Lowest level of a nonomino with free and attractive walls

· A B · ·
· C D E F
· G · · ·
H I · · ·

In the union of these 9 unit squares, a particle has the energy ∫|∇ψ|² + ∮αψ², so that ∂ψ/∂n + αψ = 0 on the boundary. Here α = −1 along the right of B; and α = 0 (free, or Neumann) on every other wall. Bound the lowest eigenvalue λ, in the continuum. How does λ respond to a change of one wall?

Bounds are rounded outwards (lower ones down, upper ones up). Gaps come from the printed bounds.

A constant ψ gives λ ≤ (−1×1)/9 = −1/9. Along a straight run of squares, the energy per unit probability is at least the lowest level of an interval with the same length and end coefficients.

direction | runs | length | α at the ends | level ≥
along x | AB | 2 | −1, 0 | −1.067
along x | CDEF | 4 | 0, 0 | 0
along x | G | 1 | 0, 0 | 0
along x | HI | 2 | 0, 0 | 0
along y | ACGI | 4 | 0, 0 | 0
along y | BD | 2 | 0, 0 | 0
along y | E, F, H | 1 | 0, 0 | 0

No square's two runs are cheaper than A's, so slicing gives λ ≥ −1.067.

From above, try a piecewise bilinear ψ with these corner values:

 ·  7  9 20  ·  ·
 ·  6  8 11  6  5
 ·  5  6  7  6  5
 2  3  3  ·  ·  ·
 3  3  3  ·  ·  ·

Summed over A to I, ∫|∇ψ|² = (30 + 508 + 28 + 82 + 94 + 6 + 40 + 4 + 0)/6 = 132 and ∫ψ² = (2040 + 5422 + 1420 + 2344 + 2068 + 1092 + 670 + 274 + 324)/36 = 2609/6. The integral of ψ² is 247 where α = −1. So λ ≤ −690/2609 ≤ −0.2644.

Hersch's method gives each shared edge its own number p, and adds p∫ψ² over that edge to the energy on one side and −p∫ψ² on the other, which changes nothing in total. Each square then separates into intervals with these Robin coefficients at their ends (α at walls), and λ is at least the lowest square's level. The table gives each interval's two coefficients and its ground state, with rounded constants and coordinates measured within the square, and adds up the exact levels, each rounded down.

square | x ends: ground state | y ends: ground state | level ≥
A | (0, −0.55): cosh(0.817x) | (0.27, 0): cos(0.497(1−y)) | −0.668 + 0.247 = −0.421
B | (0.55, −1): cosh(1.08x + 0.56) | (0.98, 0): cos(0.854(1−y)) | −1.163 + 0.729 = −0.434
C | (0, −0.5): cosh(0.772x) | (0.64, −0.27): sin(0.419y + 0.58) | −0.596 + 0.175 = −0.421
D | (0.5, 0.56): cos(0.986x − 0.47) | (0, −0.98): cosh(1.18y) | 0.972 − 1.400 = −0.428
E | (−0.56, 0.37): cosh(0.651(1−x) + 0.65) | (0, 0): 1 | −0.424
F | (−0.37, 0): cosh(0.648(1−x)) | (0, 0): 1 | −0.421
G | (0, 0): 1 | (0.61, −0.64): cosh(0.652y + 1.7) | −0.425
H | (0, −0.37): cosh(0.648x) | (0, 0): 1 | −0.421
I | (0.37, 0): cos(0.573(1−x)) | (0, −0.61): cosh(0.870y) | 0.328 − 0.757 = −0.429

Hence λ ≥ −0.434, set by B. Subdividing tightens this. Each row below uses the optimal p on its grid for the lower bound, and Rayleigh–Ritz with piecewise biquadratic functions for the upper one. Graded parts grow as 1:3:5:… from both ends.

parts per side | numbers p | functions | lower | upper | gap/(−upper) | time
1 | 9 | 55 | −0.428 | −0.360 | 19% | 10 ms
2 equal | 54 | 181 | −0.400 | −0.369 | 8.4% | 20 ms
4 graded | 252 | 649 | −0.3830 | −0.3746 | 2.2% | 40 ms
8 graded | 1080 | 2449 | −0.3778 | −0.3755 | 0.61% | 0.1 s
16 graded | 4464 | 9505 | −0.37623 | −0.37566 | 0.15% | 0.5 s

With a single wall changed, the same two methods give these enclosures of λ, for six of the ten walls.

wall | α | lower | upper
left of H | 0 → ∞ | −0.3724 | −0.3713
right of GI | 0 → ∞ | −0.3121 | −0.3058
top of H | 0 → ∞ | −0.3681 | −0.3664
right of F | 0 → ∞ | −0.3477 | −0.3464
top of EF | 0 → ∞ | −0.114 | −0.086
left of ACG | 0 → ∞ | −0.1576 | −0.1564